Ground-state bootstrap of a double well coupled to a harmonic mode

On the whole of ℝ², with ħ = 1, H = ½(p_x² + p_y²) + V and
  V = 0.5(x² − 1)² + 0.5x + (y − x)².
Bound the ground energy E₀ on both sides.

Bounds, including derived ones, are rounded outwards (lower ones down, upper ones up). Widths, growth factors and percentages come from the printed numbers, and keep two significant digits.

Expanded, V = 0.5x⁴ − 2xy + y² + 0.5x + 0.5. The partial derivatives of V are
  V_x = 2x³ − 2y + 0.5
  V_y = −2x + 2y
Stationarity, ⟨[H, O]⟩ = 0, gives
  O = xp_x: ⟨p_x²⟩ = 2⟨x⁴⟩ − 2⟨xy⟩ + 0.5⟨x⟩
  O = yp_y: ⟨p_y²⟩ = −2⟨xy⟩ + 2⟨y²⟩
  O = p_x: 2⟨x³⟩ − 2⟨y⟩ + 0.5 = 0
  O = p_y: −2⟨x⟩ + 2⟨y⟩ = 0
So E₀ = ⟨ε⟩, with ε = 1.5x⁴ − 4xy + 2y² + 0.75x + 0.5.

Every state has ⟨O†O⟩ ≥ 0, and the ground state also has ⟨O†[H, O]⟩ ≥ 0, as O cannot lower its energy. For O = ∂_x + W, with a polynomial W, these are ⟨P⟩ ≥ 0 and ⟨N⟩ ≥ 0, where
  P = xV_x + W² − W_x, N = ½V_xx − 2WV_x + 0.5|∇W|², and likewise in the other variables.

From below:
  O = ∂_x + 0.53 + 1.1x − 0.87y − 0.49x²: P₁ = 2.2401x⁴ − 1.078x³ + 0.8526x²y + 0.6906x² − 3.914xy + 0.7569y² + 2.646x − 0.9222y − 0.8191
  O = ∂_y + 0.42 − 0.97x + 1.1y − 0.39x²: P₂ = 0.1521x⁴ + 0.7566x³ − 0.858x²y + 0.6133x² − 4.134xy + 3.21y² − 0.8148x + 0.924y − 0.9236
  ε − 0.5P₁ − 0.5P₂ = 0.3039x⁴ + 0.1607x³ + 0.0027x²y − 0.65195x² + 0.024xy + 0.01655y² − 0.1656x − 0.0009y + 1.37135
This equals 0.96 + vᵀGv, where the positive pivots of G's Gaussian elimination show that it is a sum of squares:
  v = (y, x², x, 1), G = [0.01655, 0.00135, 0.012, −0.00045; 0.00135, 0.3039, 0.08035, −0.344; 0.012, 0.08035, 0.03605, −0.0828; −0.00045, −0.344, −0.0828, 0.41135], pivots ≈ 0.017, 0.30, 0.0066, 0.014
Hence E₀ ≥ 0.96.

Give weight 1 to x and weight 2 to y and each momentum. Both conditions, for all O up to a total weight, and stationarity, for products of two such O, form a semidefinite program in the moments. Its least and greatest ⟨H⟩ bound E₀, and its duals are checked exactly. The width between the bounds is relative to the zero-point energy, E₀ − min V ≈ 1.81.

constraints | free moments | lower | upper | width | seconds
⟨V⟩ with position moments only | 8 | −0.5281 | none | — | 0.01
weight 2, without ⟨O†[H, O]⟩ ≥ 0 | 6 | 1.03 | none | — | 0.01
weight 2 (6 operators) | 7 | 1.03 | 1.76 | 0.40 | 0.03
weight 3 (10 operators) | 15 | 1.264 | 1.378 | 0.063 | 0.04
weight 4 (20 operators) | 24 | 1.282083 | 1.28237 | 1.6×10⁻⁴ | 0.1
weight 5 (30 operators) | 42 | 1.2821236 | 1.2821273 | 2.0×10⁻⁶ | 0.4
weight 6 (50 operators) | 55 | 1.28212480 | 1.28212481 | 5.5×10⁻⁹ | 2

Trial states give E₀ ≤ 1.42 (Hartree product) and E₀ ≤ 1.28212481 (44 oscillator states a variable). The bootstrap's upper bound passes the first at weight 3.

With constraints left out at weight 4, each bound's distance from the opposite end of the best interval, [1.28212480, 1.28212481], grows by the factor in brackets:

restriction | lower | upper
momenta appear in no product | 1.263 (×460) | 1.72 (×1800)
no product of two momenta | 1.28150 (×15) | 1.2891 (×28)
⟨O†[H, O]⟩ ≥ 0 only to weight 3, stationarity kept | 1.2737 (×200) | 1.374 (×370)
no O of weight 4 acts on x | 1.266 (×390) | 1.349 (×270)
no O of weight 4 acts on y | 1.28116 (×23) | 1.301 (×77)

The same constraints bound other means. The further columns are uncertified.

mean of | certified at weight 4 | a loose optimum at weight 2, without ⟨O†[H, O]⟩ ≥ 0 | Hartree product state
x | [−0.6778, −0.6763] | −0.12 | −0.80
y | [−0.6778, −0.6763] | −0.12 | −0.80
x² | [0.81724, 0.81789] | 1.04 | 0.88
y² | [0.96797, 0.96880] | 1.10 | 1.00
xy | [0.65517, 0.65593] | 0.83 | 0.64
x⁴ | [1.3161, 1.3176] | 1.15 | 1.40
p_x² | [0.98377, 0.98465] | 0.59 | 1.10

The covariance of x and y is in [0.1957, 0.1986], so they are correlated. A Gaussian with variances 0.22 and 0.35, centred at (−0.81, −0.81), gives E₀ ≤ 1.436, above the best upper bound by 8.5% of the zero-point energy. The harmonic approximation min V + ½Σω, with min V ≈ −0.528 and ω ≈ 1.16, 2.83, gives 1.467, which is provably too high.